From DQ towards DQG, one inequality at a time: CS₂⁻ with S1–C–S2 at 90°, (5e, 4o)

The model geometry is C2v, with these bond lengths in Å: each C–S 1.64. Angle: S1–C–S2 143°. From there the angle S1–C–S2 is set to 90°. H is the Coulomb Hamiltonian of 5 electrons in the 4 natural orbitals of a ²A₁ CASSCF/cc-pVDZ solution, with 17 inner orbitals (8 a₁, 1 a₂, 1 b₁, 7 b₂) kept full. This finite model is defined by its integrals in double precision, and its lower bounds say nothing about the continuum.

Orbitals (C2v labels; main atomic weights):
1 (b₁): π(C–S); S 3p 60%, C 2p 39%
2 (a₂): nonbonding π; S 3p 99%
3 (a₁): in-plane π*(C–S); C 2p 59%, S 3p 23%
4 (b₁): π*(C–S); C 2p 57%, S 3p 39%

The determinant Φ with occupations |2210⟩ and unpaired spins up lies at −832.7551 hartree. E is H's lowest doublet eigenvalue, in millihartree (mEh) from there, and −E will be called the correlation energy. Starting from the DQ lower bound, how much does each short violated inequality of type G buy?

Energy bounds are rounded outwards (lower ones down, upper ones up). The gaps and percentages that follow come from the printed numbers, and are rounded up where marked ≤.

⟨H⟩ is linear in the one- and two-electron density matrices (the moments), so its minimum under conditions that every state obeys is a lower bound, here certified in interval arithmetic. The minimizing moments are called the optimum. With annihilators a, occupations n = a†a and their total N, ⟨B†B⟩ ≥ 0 for any linear combination B of monomials aa (D), a†a† (Q) or a†a (G). With S_z = S = 1/2, the sum rules are ⟨X(N↑ − 3)⟩ = ⟨X(N↓ − 2)⟩ = ⟨XS₊⟩ = 0 for X = 1 or a†a.

Full CI (5 ²A₁ functions) gives a state Ψ with the leading weights |2210⟩ 0.9680, |2012⟩ 0.0166, |0212⟩ 0.0120, |1211⟩ 0.0032 and occupations 1.973, 1.967, 1.000, 0.061. Ψ proves E ≤ −18.5587 and is numerically exact, so a lower bound's gap to that is its own slack. DQ gives E ≥ −25.39, a gap of 37% of the correlation energy, and DQG gives E ≥ −18.5588 (≤ 0.00054%, in 0.06 s). Each step below finds a few monomials that expose a violation in the last optimum, imposes the condition on all their combinations (a small block of its matrix), and minimizes again. Progress is given as a share of the way from DQ to DQG. Moments are uncertified, and those of the DQ optimum include the occupations 1.931, 1.791, 1.191, 0.087.

Step 1. The optimum violates G on orbital 4 [π*(C–S)]. For B = a†₄↑a₄↓, B†B = (1−n₄↑)n₄↓ = n₄↓ − n₄↑n₄↓ has the mean 0.001 in Ψ, but −0.020 in that optimum. Then E ≥ −23.23, up by 2.16, and 32% of the way.

Step 2. The optimum violates G on orbitals 1 [π(C–S)], 3 [in-plane π*(C–S)] and 4 [π*(C–S)]. Take B₁ = a†₄↑a₁↑, B₂ = n₃↓ and B₃ = a†₁↓a₄↓.
rounded mean of | Ψ | after step 1
B₁†B₁ = n₁↑(1−n₄↑) = n₁↑ − n₁↑n₄↑ | 0.969 | 0.956
B₂†B₂ = n₃↓ | 0.002 | 0.179
B₃†B₃ = (1−n₁↓)n₄↓ = n₄↓ − n₁↓n₄↓ | 0.013 | 0.030
B₁†B₂ = n₃↓a†₁↑a₄↑ | 0.000 | 0.064
B₁†B₃ = a†₁↑a₄↑a†₁↓a₄↓ = a†₁↑a†₁↓a₄↓a₄↑ | −0.108 | −0.152
B₂†B₃ = n₃↓a†₁↓a₄↓ | 0.000 | 0.066
For B = B₁ − 2B₂ + 4B₃, the last column gives ⟨B†B⟩ = 0.956 + 4×0.179 + 16×0.030 − 4×0.064 − 8×0.152 − 16×0.066 = −0.376, against 0.321 in Ψ. Then E ≥ −21.08, up by 2.15, and 63% of the way.

Step 3. The optimum violates G on orbitals 1 [π(C–S)] and 2 [nonbonding π]. Take B₁ = a†₂↑a₁↓ and B₂ = a†₁↑a₂↓.
rounded mean of | Ψ | after step 2
B₁†B₁ = n₁↓(1−n₂↑) = n₁↓ − n₁↓n₂↑ | 0.017 | 0.009
B₂†B₂ = (1−n₁↑)n₂↓ = n₂↓ − n₁↑n₂↓ | 0.013 | 0.003
B₁†B₂ = a†₁↓a₂↑a†₁↑a₂↓ = −a†₁↑a†₁↓a₂↓a₂↑ | −0.014 | −0.015
In the last column the cross term's size exceeds the Cauchy–Schwarz limit √(0.009×0.003) = 0.005. For B = B₁ + B₂, ⟨B†B⟩ = 0.009 + 0.003 − 2×0.015 = −0.018, against 0.002 in Ψ. Then E ≥ −19.69, up by 1.39, and 83% of the way.

Step 4. The optimum violates G on orbital 2 [nonbonding π]. For B = a†₂↑a₂↓, B†B = (1−n₂↑)n₂↓ = n₂↓ − n₂↑n₂↓ has the rounded mean 0.000 in Ψ, but −0.005 in that optimum. Then E ≥ −19.61, up by 0.08, and 85% of the way.

Step 5. The optimum violates G on orbitals 1 [π(C–S)], 2 [nonbonding π] and 4 [π*(C–S)]. Take B₁ = a†₄↑a₂↑, B₂ = a†₂↓a₁↓ and B₃ = a†₂↓a₄↓.
rounded mean of | Ψ | after step 4
B₁†B₁ = n₂↑(1−n₄↑) = n₂↑ − n₂↑n₄↑ | 0.969 | 0.964
B₂†B₂ = n₁↓(1−n₂↓) = n₁↓ − n₁↓n₂↓ | 0.017 | 0.056
B₃†B₃ = (1−n₂↓)n₄↓ = n₄↓ − n₂↓n₄↓ | 0.017 | 0.015
B₁†B₂ = a†₂↑a₄↑a†₂↓a₁↓ = −a†₂↑a†₂↓a₄↑a₁↓ | 0.003 | 0.007
B₁†B₃ = a†₂↑a₄↑a†₂↓a₄↓ = a†₂↑a†₂↓a₄↓a₄↑ | −0.127 | −0.115
B₂†B₃ = (1 − n₂↓)a†₁↓a₄↓ | 0.000 | 0.025
For B = B₁ − 2B₂ + 6B₃, the last column gives ⟨B†B⟩ = 0.964 + 4×0.056 + 36×0.015 − 4×0.007 − 12×0.115 − 24×0.025 = −0.280, against 0.113 in Ψ. Then E ≥ −19.49, up by 0.12, and 86% of the way.

Step 6. The optimum violates G on orbitals 1 [π(C–S)] and 2 [nonbonding π]. Take B₁ = a†₂↑a₁↑ and B₂ = a†₁↓a₂↓.
rounded mean of | Ψ | after step 5
B₁†B₁ = n₁↑(1−n₂↑) = n₁↑ − n₁↑n₂↑ | 0.0167 | 0.0163
B₂†B₂ = (1−n₁↓)n₂↓ = n₂↓ − n₁↓n₂↓ | 0.0147 | 0.0049
B₁†B₂ = a†₁↑a₂↑a†₁↓a₂↓ = a†₁↑a†₁↓a₂↓a₂↑ | 0.0142 | 0.0124
In the last column the cross term's size exceeds the Cauchy–Schwarz limit √(0.0163×0.0049) = 0.0089. For B = B₁ − 2B₂, ⟨B†B⟩ = 0.0163 + 4×0.0049 − 4×0.0124 = −0.0137, against 0.0187 in Ψ. Then E ≥ −19.45, up by 0.04, and 87% of the way.

Step 7. The optimum violates G on orbitals 1 [π(C–S)] and 4 [π*(C–S)]. Take B₁ = a†₄↑a₁↓ and B₂ = a†₁↑a₄↓.
rounded mean of | Ψ | after step 6
B₁†B₁ = n₁↓(1−n₄↑) = n₁↓ − n₁↓n₄↑ | 0.9680 | 0.9622
B₂†B₂ = (1−n₁↑)n₄↓ = n₄↓ − n₁↑n₄↓ | 0.0120 | 0.0124
B₁†B₂ = a†₁↓a₄↑a†₁↑a₄↓ = −a†₁↑a†₁↓a₄↓a₄↑ | 0.1079 | 0.1197
For B = B₁ − 7B₂, the last column gives ⟨B†B⟩ = 0.9622 + 49×0.0124 − 14×0.1197 = −0.1060, against 0.0454 in Ψ. Then E ≥ −19.38, up by 0.07, and 88% of the way.

Step 8. The optimum violates G on orbitals 3 [in-plane π*(C–S)] and 4 [π*(C–S)]. Take B₁ = a†₄↑a₃↓ and B₂ = a†₃↑a₄↓.
rounded mean of | Ψ | after step 7
B₁†B₁ = n₃↓(1−n₄↑) = n₃↓ − n₃↓n₄↑ | 0.0000 | 0.0513
B₂†B₂ = (1−n₃↑)n₄↓ = n₄↓ − n₃↑n₄↓ | 0.0000 | 0.0012
B₁†B₂ = a†₃↓a₄↑a†₃↑a₄↓ = −a†₃↑a†₃↓a₄↓a₄↑ | 0.0000 | 0.0137
In the last column the cross term's size exceeds the Cauchy–Schwarz limit √(0.0513×0.0012) = 0.0078. For B = B₁ − 3B₂, ⟨B†B⟩ = 0.0513 + 9×0.0012 − 6×0.0137 = −0.0201, against 0.0000 in Ψ. Then E ≥ −19.31, up by 0.07, and 89% of the way.

Step 9. The optimum violates G on orbitals 1 [π(C–S)], 3 [in-plane π*(C–S)] and 4 [π*(C–S)]. Take B₁ = a†₄↑a₁↓, B₂ = a†₁↑a₄↓ and B₃ = a†₃↑a₃↓.
rounded mean of | Ψ | after step 8
B₁†B₁ = n₁↓(1−n₄↑) = n₁↓ − n₁↓n₄↑ | 0.9680 | 0.9625
B₂†B₂ = (1−n₁↑)n₄↓ = n₄↓ − n₁↑n₄↓ | 0.0120 | 0.0142
B₃†B₃ = (1−n₃↑)n₃↓ = n₃↓ − n₃↑n₃↓ | 0.0022 | 0.0029
B₁†B₂ = a†₁↓a₄↑a†₁↑a₄↓ = −a†₁↑a†₁↓a₄↓a₄↑ | 0.1079 | 0.1170
B₁†B₃ = a†₁↓a₄↑a†₃↑a₃↓ = −a†₁↓a†₃↑a₄↑a₃↓ | −0.0458 | −0.0609
B₂†B₃ = a†₄↓a₁↑a†₃↑a₃↓ = −a†₃↑a†₄↓a₃↓a₁↑ | −0.0051 | −0.0030
For B = B₁ − 4B₂ + 5B₃, the last column gives ⟨B†B⟩ = 0.9625 + 16×0.0142 + 25×0.0029 − 8×0.1170 − 10×0.0609 + 40×0.0030 = −0.1628, against 0.0978 in Ψ. Then E ≥ −19.15, up by 0.16, and 91% of the way.

Step 10. The optimum violates G on orbitals 2 [nonbonding π] and 4 [π*(C–S)]. Take B₁ = a†₂↑a₂↓ and B₂ = a†₄↑a₄↓.
rounded mean of | Ψ | after step 9
B₁†B₁ = (1−n₂↑)n₂↓ = n₂↓ − n₂↑n₂↓ | 0.0000 | 0.0000
B₂†B₂ = (1−n₄↑)n₄↓ = n₄↓ − n₄↑n₄↓ | 0.0005 | 0.0000
B₁†B₂ = a†₂↓a₂↑a†₄↑a₄↓ = a†₂↓a†₄↑a₄↓a₂↑ | 0.0000 | 0.0020
In the last column B₁ has a mean square of about zero, which by Cauchy–Schwarz leaves no room for such a cross term. For B = B₁ − B₂, ⟨B†B⟩ = 0.0000 + 0.0000 − 2×0.0020 = −0.0040, against 0.0005 in Ψ. Then E ≥ −19.05, up by 0.10, and 93% of the way.

Some later steps, taken in the same way:
step | type | the block's lowest eigenvalue | E ≥ | of the way | gap over −E
15 | G | −0.00081 | −18.71 | 98% | 0.82%
20 | G | −0.00017 | −18.67 | 98% | 0.60%
29 | G | −0.000007 | −18.66 | 99% | 0.55%

At step 10, withdrawing the block of step 1, 2, 3, 4, 5, 6, 7, 8, 9 or 10 would cost under 0.01, 1.10, 1.12, under 0.01, 0.15, 0.07, under 0.01, 0.16, 0.23 or 0.10 mEh. After step 29 the search finds nothing more to add. After step 29, the whole matrix still has an eigenvalue of −0.0024 in G.